Slowest relaxation of a stirred mixture of 4 species

N particles react by
2A ⇌ A + B, k = 3 forward, 1 back
A + B ⇌ C + D, k = 2 forward, 2 back
A + C ⇌ 2B, k = 6 forward, 2 back
2C ⇌ 2D, k = 3 forward, 27 back
at rates k·nn′/N, or k·n(n − 1)/N for like reactants. Bound the master equation's least nonzero decay rate Δ, over all compositions, as N → ∞.

All bounds are rounded outwards (lower ones down, upper ones up). The percentage width comes from the printed bounds.

Write dp/dt = −Hp/N. Detailed balance holds at A:B:C:D = 1:3:3:1, so H is similar to a sum of positive terms hᵢⱼ, one for each pair of particles. Two particles: H = [[6,−1,0], [−6,3,−2], [0,−2,2]] on AA,AB,CD; H = [[6,−4], [−6,4]] on AC,BB; H = [[6,−54], [−6,54]] on CC,DD; and H = 0 on any other pair. So a pair term has norm 60.

Upper bounds. The fractions obey a′ = −3a² − ab − 6ac + 2b² + 2cd, b′ = 3a² − 3ab + 12ac − 4b² + 2cd, c′ = 2ab − 6ac + 2b² − 6c² − 2cd + 54d², d′ = 2ab + 6c² − 2cd − 54d². Near an equilibrium, linear observables are eigenfunctions up to an error of order 1/√N, so each nonzero eigenvalue x of the linearized dynamics is at least Δ. Its matrix is minus the Jacobian. For example, by composition A:B:C:D,
1:3:3:1 has [[27,−11,4,−6], [−33,27,−14,−6], [12,−14,44,−102], [−6,−2,−34,114]]/8, x(32x³ − 848x² + 5077x − 6606) = 0, so Δ ≤ 1.813.

Lower bounds. H² sums products of pair terms that coincide (≥ 0), share one particle (T) or are disjoint (R ≥ 0). If T + tR ≥ κH for n particles and some fixed t, averaging over the n-subsets of N particles gives T + tR(n − 3)/(N − 3) ≥ κH(N − 2)/(n − 2). For large N the left side is at most H², so Δ ≥ κ/(n − 2). For n = 3, κ is the least generalized eigenvalue away from the zero mode. On the classes of connected states on which H acts:
the 11 states connected to AAA: κ = −7.289
AAD,ABD,CCC,CDD: H = [[6,−1,0,0], [−6,3,0,−4], [0,0,18,−54], [0,−2,−18,58]], T = [[0,0,0,0], [0,4,72,−224], [0,108,216,−864], [0,−112,−288,1088]], κ(κ² − 14κ − 192) = 0, κ = 7 − √241
ACC,ADD,BBC: H = [[18,−54,−4], [−6,54,0], [−12,0,4]], T = [[216,−648,−48], [−72,0,24], [−144,648,24]], (κ + 6)(κ − 12) = 0, κ = −6
BCC,BDD: H = [[6,−54], [−6,54]], T = [[0,0], [0,0]], κ = 0
That proves nothing.

Lower bounds on Δ as n grows. Knabe's version uses only the n-particle gap ε and the pair term's norm, and the other columns are κ/(n − 2):
n | largest matrix | gap ε of H ≥ | Knabe (ε − 60)/(n − 2) | t = 0 | t = 1 | t = 100 | seconds
3 | 11 | 0.3832 | none | fails (≈ −8.5) | fails (≈ −8.5) | fails (≈ −8.5) | 0.02
4 | 35 | 0.07394 | none | fails (≈ −6.4) | fails (≈ −5.0) | fails (≈ −4.2) | 0.01
5 | 56 | 0.4066 | none | fails (≈ −4.3) | fails (≈ −2.9) | fails (≈ −0.63) | 0.02
7 | 120 | 1.206 | none | fails (≈ −2.4) | fails (≈ −1.4) | 1.763 | 0.04
10 | 286 | 2.817 | none | fails (≈ −1.5) | fails (≈ −0.58) | 1.801 | 0.2

So 1.801 ≤ Δ ≤ 1.813, a width of 0.66% of the upper bound. A worst state (uncertified) at n = 10, t = 100 has mean composition 16:35:37:12%, against 12.5:37.5:37.5:12.5% for the best equilibrium above.